Is there a bond in the 5gσ state of LiHe⁴⁺?

An electron in ℝ³ has H = −½Δ − 3/r_A − 2/r_B in atomic units, with A and B fixed R apart. In ξ = (r_A+r_B)/R and η = (r_B−r_A)/R, the level that becomes 5g in the united atom, 5gσ, has axial angular momentum m = 0, no node in ξ and 4 nodes in η. With its energy E(R), does W = E + 6/R have a well, or dip under its limit at infinite R?

Bounds are rounded outwards (lower ones down, upper ones up), with distances after "good to" rounded up. The percentage and the limit on t come from the printed numbers, and are rounded down.

1sσ, 2pσ, 3dσ, 4fσ and 5gσ never cross, so at large R they end at −9/2 (n = 1 on A), −2 (n = 1 on B), −9/8 (n = 2 on A), −1/2 (n = 2 on B) and −1/2 (n = 3 on A) (in a tie B's state is lower, as it feels the larger neighbour), 5gσ with parabolic numbers n₁ = 0, n₂ = 2. There W ≈ −1/2 + 4/R − 6/R² − 16/R³ (uncertified), which repels at long range through the charges 2 and 2 of the fragments.

With E = −2p²/R², 2r_Ar_B(H−E) is the sum of X = −∂(ξ²−1)∂ + p²(ξ²−1) − 5Rξ on ξ > 1 and Y = −∂(1−η²)∂ + p²(1−η²) − Rη on |η| < 1. X's lowest eigenvalue α and Y's fifth β grow with p and cancel at the level, so 5gσ lies above a trial energy exactly when α + β > 0 there. On Laguerre and Legendre series, X and Y are diagonal plus a sum of squares. Dropping the squares beyond a cut gives exact floors under α and β, and zeroing the coefficients beyond it gives ceilings. At R = 11.8, cuts at N Laguerre and L Legendre terms give:
N | L | W ≥ | W ≤ | above −1/2?
2 | 6 | −0.577 | −0.121 | undecided
2 | 8 | −0.288 | −0.198 | yes
2 | 10 | −0.229 | −0.216 | yes
2 | 12 | −0.220 | −0.217 | yes

By the virial theorem the product RE falls as R grows, with slope −⟨−½Δ⟩. So a floor under E at R keeps W ≥ −1/2 inwards as far as (RE + 6)/(−1/2). From R = 80:
E(80) ≥ −0.526, so RW ≥ 80×(−0.526) + 6 = −36.08, good to 72.2.
E(72.2) ≥ −0.529, so RW ≥ 72.2×(−0.529) + 6 = −32.1938, good to 64.4.
E(64.4) ≥ −0.533, so RW ≥ 64.4×(−0.533) + 6 = −28.3252, good to 56.7.
E(56.7) ≥ −0.538, so RW ≥ 56.7×(−0.538) + 6 = −24.5046, good to 49.1.
E(49.1) ≥ −0.544, so RW ≥ 49.1×(−0.544) + 6 = −20.7104, good to 41.5.
E(41.5) ≥ −0.552, so RW ≥ 41.5×(−0.552) + 6 = −16.908, good to 33.9.
E(33.9) ≥ −0.565, so RW ≥ 33.9×(−0.565) + 6 = −13.1535, good to 26.4.
E(26.4) ≥ −0.586, so RW ≥ 26.4×(−0.586) + 6 = −9.4704, good to 19.
E(19) ≥ −0.626, so RW ≥ 19×(−0.626) + 6 = −5.894, good to 11.8.
E(11.8) ≥ −0.727, so RW ≥ 11.8×(−0.727) + 6 = −2.5786, good to 5.2.
E(5.2) ≥ −0.669, so RW ≥ 5.2×(−0.669) + 6 = 2.5212, which isn't negative.
These 11 steps (0.1 s) prove W ≥ −1/2 for all R ≤ 80. They exclude neither a well above −1/2 nor one beyond 80. The 4/R alone would allow steps of 4/(1/2) ≈ 8; the first is 7.8, and the shortest but the last 6.6.

At R = 11.8, E ≤ −0.7263 lies at least 0.226 under −1/2, which is at least 44.4% of the repulsion 6/11.8. Multiplying both charges by t and dividing R by t multiplies E by t² and the repulsion by t³, so 5gσ would dip under its limit for t < 0.444.